Anticommuting sets for a compass model in a field on a graph of six sites and eight bonds

Each site has a spin ½ with Pauli matrices X, Y, Z, and a string is a product of these. Enclose the lowest eigenvalue E₀ of
  (a) H = 2Z₁Z₂ + 2Y₂Y₃ + X₂X₄ + 2Z₃Z₄ + 4X₃X₅ + Y₄Y₅ + 2Z₄Z₆ + 2X₅X₆ − 2Y₁ − Y₂ − Y₃ − Y₄ − Y₅ − Y₆
  (b) H = −Z₁Z₂ − Y₂Y₃ − X₂X₄ − Z₃Z₄ − X₃X₅ − Z₄Z₅ − Y₄Y₆ − X₅X₆ − Y₁ − Y₂ − Y₃ − Y₄ − Y₅ − Y₆

Bounds are rounded outwards (lower ones down, upper ones up). Percentages come from the rounded numbers as printed.

(a) Giving each term its own lowest eigenvalue, E₀ ≥ −23. These terms anticommute:
  Z₁Z₂ with Y₂Y₃, X₂X₄, Y₁, Y₂
  Y₂Y₃ with X₂X₄, Z₃Z₄, X₃X₅
  X₂X₄ with Z₃Z₄, Y₄Y₅, Z₄Z₆, Y₂, Y₄
  Z₃Z₄ with X₃X₅, Y₄Y₅, Y₃, Y₄
  X₃X₅ with Y₄Y₅, Y₃, Y₅
  Y₄Y₅ with Z₄Z₆, X₅X₆
  Z₄Z₆ with X₅X₆, Y₄, Y₆
  X₅X₆ with Y₅, Y₆
A sum Σ aP of mutually anticommuting strings squares to Σ a², so it is at least −√(Σ a²). Splitting the terms into such groups,
  −2Y₁ + 2Z₁Z₂ ≥ −√(4 + 4) = −2√2
  2Y₂Y₃ + 2Z₃Z₄ + 4X₃X₅ ≥ −√(4 + 4 + 16) = −2√6
  X₂X₄ − Y₄ ≥ −√(1 + 1) = −√2
  2X₅X₆ + 2Z₄Z₆ − Y₆ ≥ −√(4 + 4 + 1) = −3
  −Y₂ − Y₃ − Y₅ + Y₄Y₅ ≥ −4 (term by term)
and E₀ ≥ −7 − 3√2 − 2√6 ≥ −16.1417.

Putting a = ⟨P⟩ gives Σ⟨P⟩² ≤ 1 on any such set. These inequalities can be added with weights, even where the sets overlap. The weighted sets
  6 × {Z₁Z₂, Y₁}
  3 × {Z₁Z₂, X₂X₄, Y₂}
  8 × {Y₂Y₃, Z₃Z₄, X₃X₅}
  4 × {Z₃Z₄, X₃X₅, Y₃}
  3 × {X₃X₅, Y₅}
  3 × {X₂X₄, Z₄Z₆, Y₄}
  4 × {Y₄Y₅, Z₄Z₆, X₅X₆}
  4 × {Z₄Z₆, X₅X₆, Y₆}
add up to 9⟨Z₁Z₂⟩² + 8⟨Y₂Y₃⟩² + 6⟨X₂X₄⟩² + 12⟨Z₃Z₄⟩² + 15⟨X₃X₅⟩² + 4⟨Y₄Y₅⟩² + 11⟨Z₄Z₆⟩² + 8⟨X₅X₆⟩² + 6⟨Y₁⟩² + 3⟨Y₂⟩² + 4⟨Y₃⟩² + 3⟨Y₄⟩² + 3⟨Y₅⟩² + 4⟨Y₆⟩² ≤ 35. By Cauchy–Schwarz, with each squared coupling divided by its coefficient in that sum,
  ⟨H⟩² ≤ 35·(4/9 + 4/8 + 1/6 + 4/12 + 16/15 + 1/4 + 4/11 + 4/8 + 4/6 + 1/3 + 1/4 + 1/3 + 1/3 + 1/4) = 80269/396,
so E₀ ≥ −14.2373.

For an upper bound, start from the uniform mixture with Y₁ = Y₂ = Y₄ = Y₆ = 1, X₃X₅ = −1. With c = cos θ and s = sin θ, U = exp(iθG/2) has U†PU = cP + i·sPG if P anticommutes with G. Apply U in turn for
  G = X₅Z₆, c₁ = 3/5, s₁ = −4/5
  G = X₁Z₂, c₂ = 4/5, s₂ = 3/5
  G = X₄Z₆, c₃ = 4/5, s₃ = 3/5
  G = Y₃Z₄X₅, c₄ = 12/13, s₄ = 5/13
Only products of the fixed strings have nonzero means in the starting state, so ⟨Z₁Z₂⟩ = −s₂ = −3/5, ⟨Y₂Y₃⟩ = ⟨X₂X₄⟩ = ⟨Y₄Y₅⟩ = ⟨Y₃⟩ = ⟨Y₅⟩ = 0, ⟨Z₃Z₄⟩ = −s₄ = −5/13, ⟨X₃X₅⟩ = −c₄ = −12/13, ⟨Z₄Z₆⟩ = −s₃ = −3/5, ⟨X₅X₆⟩ = s₁c₃ = −16/25, ⟨Y₁⟩ = ⟨Y₂⟩ = c₂ = 4/5, ⟨Y₄⟩ = c₃c₄ = 48/65, ⟨Y₆⟩ = c₁c₃ = 12/25. This gives ⟨H⟩ = 2·(−3/5) + 2·(−5/13) + 4·(−12/13) + 2·(−3/5) + 2·(−16/25) − 2·(4/5) − 4/5 − 48/65 − 12/25 = −11.76.

Hence −14.2373 ≤ E₀ ≤ −11.76, a gap of 21% of the trial energy's depth below the spectrum's mean (at 0). Numerically (uncertified) E₀ ≈ −12.3187, so the lower bound has 77% of the slack. In the numerical ground state the sets have Σ⟨P⟩² ≈ 0.98, 0.95, 0.99, 0.97, 0.86, 0.85, 0.88, 0.99. Equality in the bound would need, among other things, ⟨Y₂Y₃⟩ ≈ −0.61, ⟨Y₃⟩ ≈ 0.61 and ⟨Y₄Y₅⟩ ≈ −0.61, where that state has −0.20, −0.13 and 0.04.

(b) Term by term, E₀ ≥ −14. These terms anticommute:
  Z₁Z₂ with Y₂Y₃, X₂X₄, Y₁, Y₂
  Y₂Y₃ with X₂X₄, Z₃Z₄, X₃X₅
  X₂X₄ with Z₃Z₄, Z₄Z₅, Y₄Y₆, Y₂, Y₄
  Z₃Z₄ with X₃X₅, Y₄Y₆, Y₃, Y₄
  X₃X₅ with Z₄Z₅, Y₃, Y₅
  Z₄Z₅ with Y₄Y₆, X₅X₆, Y₄, Y₅
  Y₄Y₆ with X₅X₆
  X₅X₆ with Y₅, Y₆
Grouping the terms,
  −Z₁Z₂ − Y₂ − X₂X₄ ≥ −√(1 + 1 + 1) = −√3
  −Y₂Y₃ − Z₃Z₄ − X₃X₅ ≥ −√(1 + 1 + 1) = −√3
  −Z₄Z₅ − Y₅ − X₅X₆ ≥ −√(1 + 1 + 1) = −√3
  −Y₁ − Y₃ − Y₄ − Y₆ − Y₄Y₆ ≥ −5 (term by term)
and E₀ ≥ −5 − 3√3 ≥ −10.1962.

The weighted sets
  3 × {Z₁Z₂, Y₁}
  1 × {Z₁Z₂, Y₂Y₃, X₂X₄}
  3 × {Z₁Z₂, X₂X₄, Y₂}
  2 × {X₂X₄, Z₃Z₄, Y₄}
  2 × {Y₂Y₃, Z₃Z₄, X₃X₅}
  3 × {Z₃Z₄, X₃X₅, Y₃}
  1 × {X₂X₄, Z₄Z₅, Y₄}
  2 × {X₃X₅, Z₄Z₅, Y₅}
  1 × {Z₄Z₅, X₅X₆, Y₅}
  3 × {X₅X₆, Y₆}
  3 × {Z₄Z₅, Y₄Y₆, X₅X₆}
add up to 7⟨Z₁Z₂⟩² + 3⟨Y₂Y₃⟩² + 7⟨X₂X₄⟩² + 7⟨Z₃Z₄⟩² + 7⟨X₃X₅⟩² + 7⟨Z₄Z₅⟩² + 3⟨Y₄Y₆⟩² + 7⟨X₅X₆⟩² + 3⟨Y₁⟩² + 3⟨Y₂⟩² + 3⟨Y₃⟩² + 3⟨Y₄⟩² + 3⟨Y₅⟩² + 3⟨Y₆⟩² ≤ 24. By Cauchy–Schwarz,
  ⟨H⟩² ≤ 24·(1/7 + 1/3 + 1/7 + 1/7 + 1/7 + 1/7 + 1/3 + 1/7 + 1/3 + 1/3 + 1/3 + 1/3 + 1/3 + 1/3) = 592/7,
so E₀ ≥ −9.1963.

For an upper bound, start from the state with Y₁ = Y₂ = Y₃ = Y₄ = Y₅ = Y₆ = 1. Apply U in turn for
  G = Z₄X₅, c₁ = 24/25, s₁ = −7/25
  G = Z₃X₄, c₂ = 24/25, s₂ = −7/25
  G = Z₁X₂, c₃ = 24/25, s₃ = −7/25
  G = X₅Z₆, c₄ = 24/25, s₄ = 7/25
Then ⟨Z₁Z₂⟩ = −s₃ = 7/25, ⟨Y₂Y₃⟩ = c₂c₃ = 576/625, ⟨X₂X₄⟩ = 0, ⟨Z₃Z₄⟩ = −c₁s₂ = 168/625, ⟨X₃X₅⟩ = s₁s₂ = 49/625, ⟨Z₄Z₅⟩ = −s₁c₂c₄ = 4032/15625, ⟨Y₄Y₆⟩ = c₁c₂c₄ = 13824/15625, ⟨X₅X₆⟩ = s₄ = 7/25, ⟨Y₁⟩ = ⟨Y₂⟩ = c₃ = 24/25, ⟨Y₃⟩ = c₂ = 24/25, ⟨Y₄⟩ = c₁c₂ = 576/625, ⟨Y₅⟩ = c₁c₄ = 576/625, ⟨Y₆⟩ = c₄ = 24/25. This gives ⟨H⟩ = −7/25 − 576/625 − 168/625 − 49/625 − 4032/15625 − 13824/15625 − 7/25 − 24/25 − 24/25 − 24/25 − 576/625 − 576/625 − 24/25 ≤ −8.6547.

Hence −9.1963 ≤ E₀ ≤ −8.6547, a gap of 6.3% of the trial energy's depth below the spectrum's mean (at 0). Numerically E₀ ≈ −8.8384, so the lower bound has 66% of the slack. In the ground state the sets have Σ⟨P⟩² ≈ 1.00, 0.90, 1.00, 0.90, 0.87, 1.00, 0.93, 0.91, 0.94, 1.00, 0.89. Equality in the bound would need, among other things, ⟨Z₃Z₄⟩ ≈ 0.37, ⟨X₂X₄⟩ ≈ 0.37 and ⟨Z₄Z₅⟩ ≈ 0.37, where that state has 0.20, 0.23 and 0.25.